Weighted clusters for the spin-1/2 J–Q model on the checkerboard lattice, J = (1, 0.8), Q = 5

Spins 1/2 sit on the infinite checkerboard lattice (a square lattice with both diagonals in every other square). Its 2D cell has two sites (A1, A2), and A2(1,0) is A2 shifted by (1,0) cells. Each cell's six bonds form two symmetry classes:
class 1, J₁ = 1: A1–A2, A1–A2(1,0), A1–A2(0,1), A1–A2(1,1) (making a connected net)
class 2, J₂ = 0.8: A1–A1(0,1), A2–A2(1,0) (making chains)
H = Σ J Sᵢ·Sⱼ − Q Σ R counts each bond once, with Q = 5 and ħ = 1. Each cell has a term R on the ring A1–A2(1,0)–A1(1,0)–A2(1,1). On a ring 1–2–3–4, R = Π₁₂Π₃₄ + Π₁₄Π₂₃, with the singlet projector Πᵢⱼ = 1/4 − Sᵢ·Sⱼ. Bound the ground-state energy per site, e.

Bounds are rounded outwards (lower ones down, upper ones up). Unless stated otherwise, gaps and percentages come from the printed numbers.

Let c₁, c₂ be the means of ⟨S·S⟩ over each class and r that of ⟨R⟩ over the rings. Then e = 2c₁ + 0.8 c₂ − 2.5 r. One bond has S·S = −3/4, 1/4 at total spin 0, 1, with levels −0.75, 0.25 in class 1; −0.6, 0.2 in class 2. R lies between 0 and 3/2. Term by term, e ≥ −2 × 0.75 − 0.6 − (1/2) × 7.5 = −5.8500.

Any state bounds e from above. These repeat a unit along the given cell vectors, perhaps with commuting or disjoint gates on top, so that interval arithmetic can evaluate them on the infinite lattice.
optimized unit | repeated by | e ≤
two unentangled spins | (1,0) (0,1) | −1.55 + 10⁻⁶
one 16-site cluster | (2,−2) (1,3) | −2.3963
one 16-site cluster joined by three 4-site gates | (2,2) (2,−2) | −2.5283

For Anderson's cluster bound, spread one cell's total couplings, 4 for c₁, 1.6 for c₂ and −5 for r, over the matching terms in a cluster, to make an operator W. Averaged over its symmetry copies, ⟨W⟩ = 2e in the ground state, so e ≥ λ/2 for its lowest eigenvalue λ. The weights can be tuned, and other terms added with weights that cancel over equivalent places, since neither changes that average. These are five of 38 clusters tried with tuned weights, each the best trade-off of bound and simplicity in its size range, except III, picked as a weaker contrast:
I, a tetrahedron with four of its twelve neighbours: A1, A2, A1(0,−1), A2(1,0), A1(−1,0), A1(−1,−1), A2(0,1), A2(0,−1)
II, a tetrahedron with six of its twelve neighbours: A1, A2, A1(0,−1), A2(1,0), A1(−1,0), A1(−1,−1), A2(0,1), A2(0,−1), A2(1,1), A2(1,−1)
III, a class-1 square with its eight neighbours: A1, A2, A1(−1,0), A2(0,1), A1(0,1), A1(0,−1), A2(1,0), A2(−1,0), A1(−1,1), A1(−1,−1), A2(1,1), A2(−1,1)
IV, A1 with its six neighbours and six further sites: A1, A1(0,1), A1(0,−1), A2, A2(1,0), A2(0,1), A2(1,1), A1(1,0), A1(−1,0), A1(1,1), A1(1,−1), A1(−1,1), A1(−1,−1)
V, a tetrahedron with its twelve neighbours: A1, A2, A1(0,−1), A2(1,0), A1(0,1), A2(−1,0), A1(0,−2), A2(2,0), A1(1,0), A1(−1,0), A2(0,1), A2(0,−1), A1(1,−1), A1(−1,−1), A2(1,1), A2(1,−1)

The table has certified lower bounds on e, with the number of free weights in brackets. The gap is from a row's best bound to the best trial state's energy, relative to 2.2158, that state's depth below the infinite-temperature energy −0.3125.
cluster | sites | bonds by class | equal weights | tuned weights | added pair terms | added four-site terms | gap | seconds
I | 8 | 10+3 | −3.4980 | −2.9020 (6) | −2.8485 (10) | −2.8320 (52) | 14% | 0.4
II | 10 | 12+5 | −3.4272 | −2.8665 (8) | −2.8273 (17) | −2.8102 (166) | 13% | 3
III | 12 | 16+8 | −4.3755 | −2.9937 (2) | −2.9309 (4) | −2.9082 (28) | 17% | 1
IV | 13 | 16+8 | −3.3193 | −2.8130 (5) | −2.7873 (14) | not run | 12% | 0.8
V | 16 | 24+10 | −3.1413 | −2.7969 (5) | −2.7952 (9) | not run | 12% | 20
On IV, tuned weights close 64% of the gap from −3.3193 and added pair terms 3.2%. The 10 sites of II beat the 12 of III by 0.098.

Number the sites of IV from 1 to 13. Each row's terms share its weight evenly.
for | terms | equal weight | mean in a ground state of that W | tuned weight
c₁ | 1–4, 1–5, 1–6, 1–7 | 1 | −0.333 | 3.58
c₁ | 2–6, 2–7, 3–4, 3–5 | 1 | −0.216 | 2.41
c₁ | 4–9, 5–8, 6–9, 7–8 | 1 | −0.498 | −4.56
c₁ | 4–13, 5–11, 6–12, 7–10 | 1 | −0.134 | 2.57
c₂ | 1–2, 1–3 | 0.4 | 0.146 | 0.27
c₂ | 4–5, 6–7 | 0.4 | 0.110 | 0.44
c₂ | 8–10, 8–11, 9–12, 9–13 | 0.8 | 0.061 | 0.89
r | 1–5–8–7, 9–4–1–6 | −5 | 1.122 | −5
Equal weights let c₁ be −0.498 on 4–9 but −0.134 on the equivalent 4–13. Tuning gives these two terms the weights −1.1 and 0.64, and both means become −0.317 in a mixture of the tuned W's lowest states. For total Sᶻ = 1/2, 3/2, 5/2, 7/2, 9/2, W's lowest levels are −5.6260, −5.6260, −5.6260, −4.5672, −3.4499, and no other sector goes below the least of them. With these rounded weights, interval Cholesky factorization proves W ≥ −5.6260, so e ≥ −2.8130.

That optimum still tells apart operators that the lattice makes equivalent. Added terms equalize the sets (a), (b) and (c) in turn, each the best of up to four tried, using five of the nine further free weights.
set | added terms | mean just before its turn | weight
(a) | S·S on 1–8, 1–9 | 0.149 | −1.16
(a) | S·S on 2–10, 2–12, 3–11, 3–13 | 0.223 | 0.46
(a) | S·S on 4–6, 5–7 | 0.182 | 0.7
(b) | S·S on 1–10, 1–11, 1–12, 1–13 | 0.090 | −0.55
(b) | S·S on 2–8, 2–9, 3–8, 3–9 | 0.139 | 0.43
(b) | S·S on 4–7, 5–6 | 0.106 | 0.12
(c) | S·S on 2–3 | 0.143 | −0.09
(c) | S·S on 10–11, 12–13 | 0.190 | 0.09
The eight earlier weights are now 4.38, 2.26, −4.79, 2.15, 0.45, 0.73, 0.42, −5. With this rounding, W ≥ −5.5790, so e ≥ −2.7895, a gain of 0.0235. With unrounded weights, the three steps bring 71%, 22% and 7% of the gain. The table's −2.7873 comes from a separate certificate, with all 14 free weights tuned to seven decimals.

The best lower bound is the table's entry for IV with added pair terms, whose certificate isn't printed. So −2.7873 ≤ e ≤ −2.5283, which is 0.9783 to 1.2373 below the unentangled state's −1.55. Diagonalizing 20 sites with periods (3,−1) (1,3) gives an uncertified −2.6987.
uncertified mean | optimum of cluster IV | best trial state | difference × coefficient in e
c₁ | −0.3088 | −0.2638 | 0.0900
c₂ | 0.1069 | 0.0385 | −0.0547
r | 0.9021 | 0.8126 | 0.2238
The last column adds up to 0.2591, which differs from cluster IV's gap of 0.2590 owing to rounding.

Retuning cluster IV, without added terms, at other values of Q gives these bounds, beside its uncertified means:
Q | e ≥ | c₁ | c₂ | r
2 | −1.4473 | −0.32 | 0.12 | 0.91
3 | −1.9018 | −0.32 | 0.12 | 0.91
4 | −2.3572 | −0.32 | 0.12 | 0.91
6 | −3.2691 | −0.32 | 0.13 | 0.91
7 | −3.7253 | −0.32 | 0.13 | 0.91
9 | −4.6381 | −0.32 | 0.13 | 0.91
Used as a trial state at another Q, the original ground state has energy e + (−0.5 r)(Q − 5), which can't be below that row's bound. Since e ≤ −2.5283, Q = 9 gives r ≤ (−4.6381 + 2.5283)/(−2) ≤ 1.055 and Q = 2 gives r ≥ (−1.4473 + 2.5283)/1.5 ≥ 0.720.